Partition function of an Ising spin glass on a small-world ring

Spins σ = ±1 on sites a to i have H = −ΣJσσ′ over 13 bonds.
J = 1: af, bc
J = −1: ab, ac, ad, ai, cd, de, df, ef, fg, gh, hi
Bound ln Z at kT = 2.

Bounds are rounded outwards (lower ones down, upper ones up), and the gaps between them come from the printed numbers.

As a trial state, keep only the tree ab, ad, af, ai, bc, ef, gh, hi. Correlations multiply along it, with t = tanh(1/2) = 0.4621, so the other bonds' J⟨σσ⟩ are: ac via b, t²; cd via ba, −t³; de via af, −t³; df via a, t²; fg via aih, t⁴. Gibbs–Bogoliubov adds (2t² − 2t³ + t⁴)/T to 9 ln 2 + 8 ln cosh(1/2), so ln Z ≥ 7.336. Retuning the tree's correlations gives 7.377, with af moving most, to 0.63.

If a random tree contains each bond with probability ρ, then H is the mean of tree models with couplings J/ρ, and convexity bounds ln Z from above. With the two trees
ab, ac, ad, af, ai, ef, fg, hi
ac, bc, cd, de, df, fg, gh, hi
equally likely, ln Z ≤ 9 ln 2 + 5 ln cosh(1) + 3 ln cosh(1/2) ≤ 8.768. Over all 251 spanning trees, ρ is the effective resistance: it runs from 110/251 on ad to 196/251 on ai. That gives 8.693.

Any n sites can hold Σρ ≤ n − 1, and within that limit the best ρ evens out |J|/ρ. Taking the densest part each time, and then contracting it, gives the bonds among a, b, c, d, e, f, with Σ|J| = 9 for five tree bonds; then ai, fg, gh, hi, with Σ|J| = 4 for three tree bonds. So ln Z ≤ 9 ln 2 + 5 ln cosh(9/10) + 3 ln cosh(2/3) ≤ 8.660, whatever the signs.

Splitting Z by the relative signs of some spins merges them into one, which feels the sum of their fields. Each line bounds one branch's ln Z with its own best ρ, after any constant ΣJσσ′/T among the merged spins.
a = d: field −b − 2c − e − i; −1/2 + 8 ln 2 + 2 ln cosh(1) + 5 ln cosh(3/5) ≤ 6.7635
a = −d: field −b + e + 2f − i; 1/2 + 8 ln 2 + 2 ln cosh(1) + 3 ln cosh(2/3) + 2 ln cosh(1/2) ≤ 7.7755
a = d = e: field −b − 2c − f − i; −1 + 7 ln 2 + 2 ln cosh(1) + 4 ln cosh(5/8) ≤ 5.455
a = d = −e: field −b − 2c + f − i; 7 ln 2 + 2 ln cosh(1) + 4 ln cosh(5/8) ≤ 6.455
a = −d = e: field −b + f − i; 1 + 7 ln 2 + 4 ln cosh(5/8) + 2 ln cosh(1/2) ≤ 6.828
a = −d = −e: field −b + 3f − i; 7 ln 2 + ln cosh(3/2) + 3 ln cosh(2/3) + 2 ln cosh(1/2) ≤ 6.571
a = d = e = b: field −c − f − i; −3/2 + 6 ln 2 + 4 ln cosh(5/8) + ln cosh(1/2) ≤ 3.5142
a = d = e = −b: field −3c − f − i; −1/2 + 6 ln 2 + ln cosh(3/2) + 4 ln cosh(5/8) ≤ 5.2495
a = d = −e = b: field −c + f − i; −1/2 + 6 ln 2 + 4 ln cosh(5/8) + ln cosh(1/2) ≤ 4.5142
a = d = −e = −b: field −3c + f − i; 1/2 + 6 ln 2 + ln cosh(3/2) + 4 ln cosh(5/8) ≤ 6.2495
a = −d = e = b: field c + f − i; 1/2 + 6 ln 2 + 4 ln cosh(5/8) + ln cosh(1/2) ≤ 5.5142
a = −d = e = −b: field −c + f − i; 3/2 + 6 ln 2 + 4 ln cosh(5/8) + ln cosh(1/2) ≤ 6.5142
a = −d = −e = b: field c + 3f − i; −1/2 + 6 ln 2 + ln cosh(3/2) + 3 ln cosh(2/3) + ln cosh(1/2) ≤ 5.2569
a = −d = −e = −b: field −c + 3f − i; 1/2 + 6 ln 2 + ln cosh(3/2) + 3 ln cosh(2/3) + ln cosh(1/2) ≤ 6.2569
The table sums Z over these branches and those of further splits, giving each its own retuned tree for the lower bound. The spins are picked greedily for the upper bound, in an untimed search. Gaps are relative to ln Z − 9 ln 2, which by enumeration is 1.460.
spins merged | ln Z ≥ | ln Z ≤ | gap | time
ad | 7.546 | 8.086 | 37% | 0.06 s
ade | 7.581 | 7.827 | 17% | 0.1 s
adeb | 7.588 | 7.812 | 15% | 0.2 s
adebc | 7.588 | 7.812 | 15% | 0.3 s
adebcf | 7.598 | 7.817 | 15% | 0.7 s

Of four rings of 3 bonds, acd and def are frustrated; of three rings of 4 bonds, all are frustrated. Enumeration gives the levels −9 (×6), −7 (×8), −5 (×68), −3 (×68), … and ln Z = 7.698. Bethe's choice ρ = 1 gives 7.800. At other temperatures, without branching, ln Z is bounded as follows.
T | tree ≥ | exact | reweighted ≤
8 | 6.30 | 6.34 | 6.41
4 | 6.51 | 6.63 | 6.90
1 | 10.78 | 11.14 | 14.03
1/2 | 19.43 | 19.82 | 26.72